Anticommuting sets for ten Majorana fermions with nine couplings

The γᵢ are Hermitian, with γᵢγⱼ + γⱼγᵢ = 2δᵢⱼ, and act on 32 states, of both fermion parities. A string is a Hermitian product such as iγ₁γ₂, and squares to 1. Enclose the lowest eigenvalue E₀ of
  (a) H = −iγ₃γ₅ − iγ₃γ₁₀ + γ₁γ₂γ₃γ₈ − 3γ₁γ₂γ₆γ₈ + 2γ₁γ₃γ₈γ₉ − 2γ₁γ₅γ₆γ₇ − γ₂γ₅γ₆γ₉ − γ₂γ₅γ₆γ₁₀ − 3γ₃γ₄γ₆γ₈
  (b) H = iγ₃γ₅ − iγ₃γ₁₀ − γ₁γ₂γ₃γ₈ − γ₁γ₂γ₆γ₈ − γ₁γ₃γ₈γ₉ + γ₁γ₅γ₆γ₇ + γ₂γ₅γ₆γ₉ − γ₂γ₅γ₆γ₁₀ − γ₃γ₄γ₆γ₈

Bounds are rounded outwards (lower ones down, upper ones up). Percentages come from the rounded numbers as printed.

(a) Giving each term its own lowest eigenvalue, E₀ ≥ −15. These terms anticommute:
  iγ₃γ₅ with iγ₃γ₁₀, γ₁γ₂γ₃γ₈, γ₁γ₃γ₈γ₉, γ₁γ₅γ₆γ₇, γ₂γ₅γ₆γ₉, γ₂γ₅γ₆γ₁₀, γ₃γ₄γ₆γ₈
  iγ₃γ₁₀ with γ₁γ₂γ₃γ₈, γ₁γ₃γ₈γ₉, γ₂γ₅γ₆γ₁₀, γ₃γ₄γ₆γ₈
  γ₁γ₂γ₃γ₈ with γ₁γ₂γ₆γ₈, γ₁γ₃γ₈γ₉, γ₁γ₅γ₆γ₇, γ₂γ₅γ₆γ₉, γ₂γ₅γ₆γ₁₀
  γ₁γ₃γ₈γ₉ with γ₁γ₅γ₆γ₇, γ₂γ₅γ₆γ₉
  γ₁γ₅γ₆γ₇ with γ₃γ₄γ₆γ₈
  γ₂γ₅γ₆γ₉ with γ₂γ₅γ₆γ₁₀, γ₃γ₄γ₆γ₈
  γ₂γ₅γ₆γ₁₀ with γ₃γ₄γ₆γ₈
A sum Σ aP of mutually anticommuting strings squares to Σ a², so it is at least −√(Σ a²). Splitting the terms into such groups,
  −iγ₃γ₅ − 3γ₃γ₄γ₆γ₈ − γ₂γ₅γ₆γ₉ − γ₂γ₅γ₆γ₁₀ ≥ −√(1 + 9 + 1 + 1) = −2√3
  −2γ₁γ₅γ₆γ₇ + 2γ₁γ₃γ₈γ₉ ≥ −√(4 + 4) = −2√2
  γ₁γ₂γ₃γ₈ − 3γ₁γ₂γ₆γ₈ ≥ −√(1 + 9) = −√10
  −iγ₃γ₁₀ ≥ −1
and E₀ ≥ −1 − 2√2 − 2√3 − √10 ≥ −10.4549.

Putting a = ⟨P⟩ gives Σ⟨P⟩² ≤ 1 on any such set. These inequalities can be added with weights, even where the sets overlap. The weighted sets
  7 × {γ₁γ₂γ₃γ₈, γ₁γ₂γ₆γ₈}
  1 × {iγ₃γ₅, γ₁γ₅γ₆γ₇, γ₃γ₄γ₆γ₈}
  6 × {iγ₃γ₅, γ₁γ₂γ₃γ₈, γ₁γ₃γ₈γ₉, γ₁γ₅γ₆γ₇}
  4 × {iγ₃γ₅, γ₂γ₅γ₆γ₉, γ₂γ₅γ₆γ₁₀, γ₃γ₄γ₆γ₈}
  4 × {iγ₃γ₅, iγ₃γ₁₀, γ₂γ₅γ₆γ₁₀, γ₃γ₄γ₆γ₈}
add up to 15⟨iγ₃γ₅⟩² + 4⟨iγ₃γ₁₀⟩² + 13⟨γ₁γ₂γ₃γ₈⟩² + 7⟨γ₁γ₂γ₆γ₈⟩² + 6⟨γ₁γ₃γ₈γ₉⟩² + 7⟨γ₁γ₅γ₆γ₇⟩² + 4⟨γ₂γ₅γ₆γ₉⟩² + 8⟨γ₂γ₅γ₆γ₁₀⟩² + 9⟨γ₃γ₄γ₆γ₈⟩² ≤ 22. By Cauchy–Schwarz, with each squared coupling divided by its coefficient in that sum,
  ⟨H⟩² ≤ 22·(1/15 + 1/4 + 1/13 + 9/7 + 4/6 + 4/7 + 1/4 + 1/8 + 9/9) = 515603/5460,
so E₀ ≥ −9.7177.

For an upper bound, start from the uniform mixture with γ₁γ₂γ₆γ₈ = γ₃γ₄γ₆γ₈ = 1, γ₁γ₃γ₈γ₉ = −1. With c = cos θ and s = sin θ, U = exp(iθG/2) has U†PU = cP + i·sPG if P anticommutes with G. Apply U in turn for
  G = iγ₁γ₃γ₄γ₅γ₇γ₈, c₁ = 12/13, s₁ = 5/13
  G = iγ₂γ₃γ₄γ₅γ₈γ₁₀, c₂ = 24/25, s₂ = −7/25
Only products of the fixed strings have nonzero means in the starting state, so ⟨iγ₃γ₅⟩ = ⟨iγ₃γ₁₀⟩ = ⟨γ₁γ₂γ₃γ₈⟩ = ⟨γ₂γ₅γ₆γ₉⟩ = 0, ⟨γ₁γ₂γ₆γ₈⟩ = 1, ⟨γ₁γ₃γ₈γ₉⟩ = −c₁ = −12/13, ⟨γ₁γ₅γ₆γ₇⟩ = s₁c₂ = 24/65, ⟨γ₂γ₅γ₆γ₁₀⟩ = −c₁s₂ = 84/325, ⟨γ₃γ₄γ₆γ₈⟩ = c₁c₂ = 288/325. This gives ⟨H⟩ = −3 + 2·(−12/13) − 2·(24/65) − 84/325 − 3·(288/325) = −2763/325 ≤ −8.5015.

Hence −9.7177 ≤ E₀ ≤ −8.5015, a gap of 14% of the trial energy's depth below the spectrum's mean (at 0). Numerically (uncertified) E₀ ≈ −9.6919, so the upper bound has 98% of the slack. In the numerical ground state the sets have Σ⟨P⟩² ≈ 1.00, 0.96, 1.00, 1.00, 1.00. Equality in the bound would need, among other things, ⟨γ₁γ₅γ₆γ₇⟩ ≈ 0.65, ⟨γ₁γ₂γ₃γ₈⟩ ≈ −0.17 and ⟨γ₂γ₅γ₆γ₁₀⟩ ≈ 0.28, where that state has 0.62, −0.15 and 0.26.

(b) Term by term, E₀ ≥ −9. Grouping the terms,
  iγ₃γ₅ + γ₁γ₅γ₆γ₇ − γ₁γ₂γ₃γ₈ − γ₁γ₃γ₈γ₉ ≥ −√(1 + 1 + 1 + 1) = −2
  −γ₃γ₄γ₆γ₈ + γ₂γ₅γ₆γ₉ − γ₂γ₅γ₆γ₁₀ ≥ −√(1 + 1 + 1) = −√3
  −γ₁γ₂γ₆γ₈ − iγ₃γ₁₀ ≥ −2 (term by term)
and E₀ ≥ −4 − √3 ≥ −5.7321.

The weighted sets
  4 × {γ₁γ₂γ₃γ₈, γ₁γ₂γ₆γ₈}
  5 × {iγ₃γ₅, γ₁γ₂γ₃γ₈, γ₁γ₃γ₈γ₉, γ₁γ₅γ₆γ₇}
  2 × {iγ₃γ₅, iγ₃γ₁₀, γ₁γ₂γ₃γ₈, γ₁γ₃γ₈γ₉}
  5 × {iγ₃γ₅, γ₂γ₅γ₆γ₉, γ₂γ₅γ₆γ₁₀, γ₃γ₄γ₆γ₈}
  3 × {iγ₃γ₅, iγ₃γ₁₀, γ₂γ₅γ₆γ₁₀, γ₃γ₄γ₆γ₈}
add up to 15⟨iγ₃γ₅⟩² + 5⟨iγ₃γ₁₀⟩² + 11⟨γ₁γ₂γ₃γ₈⟩² + 4⟨γ₁γ₂γ₆γ₈⟩² + 7⟨γ₁γ₃γ₈γ₉⟩² + 5⟨γ₁γ₅γ₆γ₇⟩² + 5⟨γ₂γ₅γ₆γ₉⟩² + 8⟨γ₂γ₅γ₆γ₁₀⟩² + 8⟨γ₃γ₄γ₆γ₈⟩² ≤ 19. By Cauchy–Schwarz,
  ⟨H⟩² ≤ 19·(1/15 + 1/5 + 1/11 + 1/4 + 1/7 + 1/5 + 1/5 + 1/8 + 1/8) = 12293/462,
so E₀ ≥ −5.1584.

For an upper bound, start from the uniform mixture with γ₁γ₅γ₆γ₇ = γ₂γ₅γ₆γ₉ = −1, γ₁γ₂γ₆γ₈ = iγ₃γ₁₀ = 1. Apply U in turn for
  G = iγ₉γ₁₀, c₁ = 15/17, s₁ = −8/17
  G = iγ₃γ₅γ₆γ₇γ₈γ₉, c₂ = 12/13, s₂ = −5/13
  G = γ₁γ₃γ₆γ₇, c₃ = 24/25, s₃ = 7/25
  G = iγ₁γ₃γ₄γ₅γ₇γ₈, c₄ = 24/25, s₄ = 7/25
Then ⟨iγ₃γ₅⟩ = −c₂s₃ = −84/325, ⟨iγ₃γ₁₀⟩ = c₁c₂c₃c₄ = 20736/27625, ⟨γ₁γ₂γ₃γ₈⟩ = 0, ⟨γ₁γ₂γ₆γ₈⟩ = 1, ⟨γ₁γ₃γ₈γ₉⟩ = −s₂c₄ = 24/65, ⟨γ₁γ₅γ₆γ₇⟩ = −c₂c₃c₄ = −6912/8125, ⟨γ₂γ₅γ₆γ₉⟩ = −c₁c₂c₃c₄ = −20736/27625, ⟨γ₂γ₅γ₆γ₁₀⟩ = −s₁c₃c₄ = 4608/10625, ⟨γ₃γ₄γ₆γ₈⟩ = c₂c₃s₄ = 2016/8125. This gives ⟨H⟩ = −84/325 − 20736/27625 − 1 − 24/65 − 6912/8125 − 20736/27625 − 4608/10625 − 2016/8125 ≤ −4.6614.

Hence −5.1584 ≤ E₀ ≤ −4.6614, a gap of 11% of the trial energy's depth below the spectrum's mean (at 0). Numerically E₀ ≈ −5.0776, so the upper bound has 84% of the slack. In the ground state the sets have Σ⟨P⟩² ≈ 0.98, 0.99, 0.92, 0.98, 0.98. Equality in the bound would need, among other things, ⟨γ₁γ₂γ₃γ₈⟩ ≈ 0.33, ⟨γ₂γ₅γ₆γ₁₀⟩ ≈ 0.46 and ⟨iγ₃γ₁₀⟩ ≈ 0.74, where that state has 0.24, 0.39 and 0.71.